Lower bounds from smaller clusters, for charges (−1, +2, −1, −1) of masses (5, 2, 1.5, 1)

Four point charges move in continuous three-dimensional space, with H = Σ pᵢ²/2mᵢ + Σᵢ<ⱼ qᵢqⱼ/rᵢⱼ and ħ = 1. Particles 1 to 4 have charges −1, +2, −1, −1 and masses 5, 2, 1.5, 1. E is the bottom of the spectrum, at zero total momentum. Labels such as 12 name groups of particles. Bound E by splitting H.

Bounds are rounded outwards (lower ones down, upper ones up), with each ν in the sums over pairs rounded down. Gaps, and percentages of them, come from the printed numbers.

If H is split into pieces, E is at least the sum of their ground energies. An attraction −g/r with kinetic energy νk²/2, where the momentum k is conjugate to the separation, has the ground energy −g²/(2ν). An isolated pair has ν = 1/mᵢ + 1/mⱼ:
attracting pairs | g | ν | energy alone
12 | 2 | 0.7 | −20/7
23 | 2 | 7/6 | −12/7
24 | 2 | 1.5 | −4/3

Drop the repulsions (13, 14, 34) and divide each particle's kinetic energy equally among its attractions. Rounded down, the pairs get ν₁₂ = 11/30; ν₂₃ = 5/6; ν₂₄ = 7/6, so E ≥ −½[4/(11/30) + 4/(5/6) + 4/(7/6)] ≥ −9.569. Better, particle 2 gives 0.97 to 12 and 0.03 to 23. Then ν₁₂ = 0.685; ν₂₃ = 0.6816; ν₂₄ = 1, and E ≥ −½[4/0.685 + 4/0.6816 + 4/1] ≥ −7.854.

At zero total momentum p₁ can be eliminated, and any combination Σcₙpₙ with cⱼ − cᵢ = 1 (and c₁ = 0) is conjugate to the separation of i and j. A semidefinite program picks
k₁₂ = p₂ + 0.546p₃ + 0.522p₄, ν₁₂ = 0.647
k₂₃ = −0.185p₂ + 0.815p₃ + 0.015p₄, ν₂₃ = 1.013
k₂₄ = −0.117p₂ + 0.003p₃ + 0.883p₄, ν₂₄ = 1.31
To three decimals, Σνk² is 0.7p₂² + 0.866p₃² + 1.198p₄² + 0.4p₂·p₃ + 0.399p₂·p₄ + 0.401p₃·p₄, and twice the kinetic energy is 0.7p₂² + 0.867p₃² + 1.2p₄² + 0.4p₂·p₃ + 0.4p₂·p₄ + 0.4p₃·p₄. Unrounded, the latter minus the former is positive semidefinite. So E ≥ −½[4/0.647 + 4/1.013 + 4/1.31] ≥ −6.593.

A triple can also keep part of a repulsion. Each takes a positive part of the kinetic form, which fixes its three ν (rounded here, with their shares of the isolated values; the rest of each is spent in triples that lack that pair). Its energy is at least inf (hφ)/φ for its Hamiltonian h and any φ > 0 (Barta). Here log φ is a polynomial of 255 terms in compactified distances, and Bernstein expansions verify the infimum. With optimized shares:
123: potential −1.32/r₁₂ − 1.2/r₂₃ + 1/r₁₃, with ν₁₂ = 0.4552 (65%), ν₂₃ = 0.5597 (48%), ν₁₃ = 0.2612 (30%). Its pair 12 alone would have −1.914, and the triple is above −2.0579.
124: potential −0.68/r₁₂ − 1/r₂₄ + 1/r₁₄, with ν₁₂ = 0.2415 (35%), ν₂₄ = 0.5222 (35%), ν₁₄ = 0.1755 (15%). Its pair 12 alone would have −0.9573, and the triple is above −0.9660.
234: potential −0.8/r₂₃ − 1/r₂₄ + 1/r₃₄, with ν₂₃ = 0.5805 (50%), ν₂₄ = 0.9071 (60%), ν₃₄ = 0.9630 (58%). Its pair 23 alone would have −0.5512, and the triple is above −0.5569.
So E ≥ −2.0579 − 0.9660 − 0.5569 ≥ −3.581.

From above, the separately calculated fragments 123 + 4 give E ≤ −3.513, which 200 correlated Gaussians don't improve. Relative to that energy:
pieces | E ≥ | gap | seconds
pairs, equal shares | −9.569 | 172% | –
pairs, tuned shares | −7.854 | 124% | –
pairs, mixed momenta | −6.593 | 88% | 0.04
triples | −3.581 | 1.9% | 78
Thus −3.581 ≤ E ≤ −3.513, from the row for triples. Triples close 98% of the gap that pairs leave.

The rest is uncertified. The triples' own trial energies add up to −3.560, so up to about 31% of their gap comes from bounding them, and the rest from the splitting. With the repulsions dropped, the best triples would give about −6.50. The last column is the loss, relative to |E|, of the best splitting without that triple and its copies.
triple | loss without it
123 | 40%
124 | 25%
234 | 13%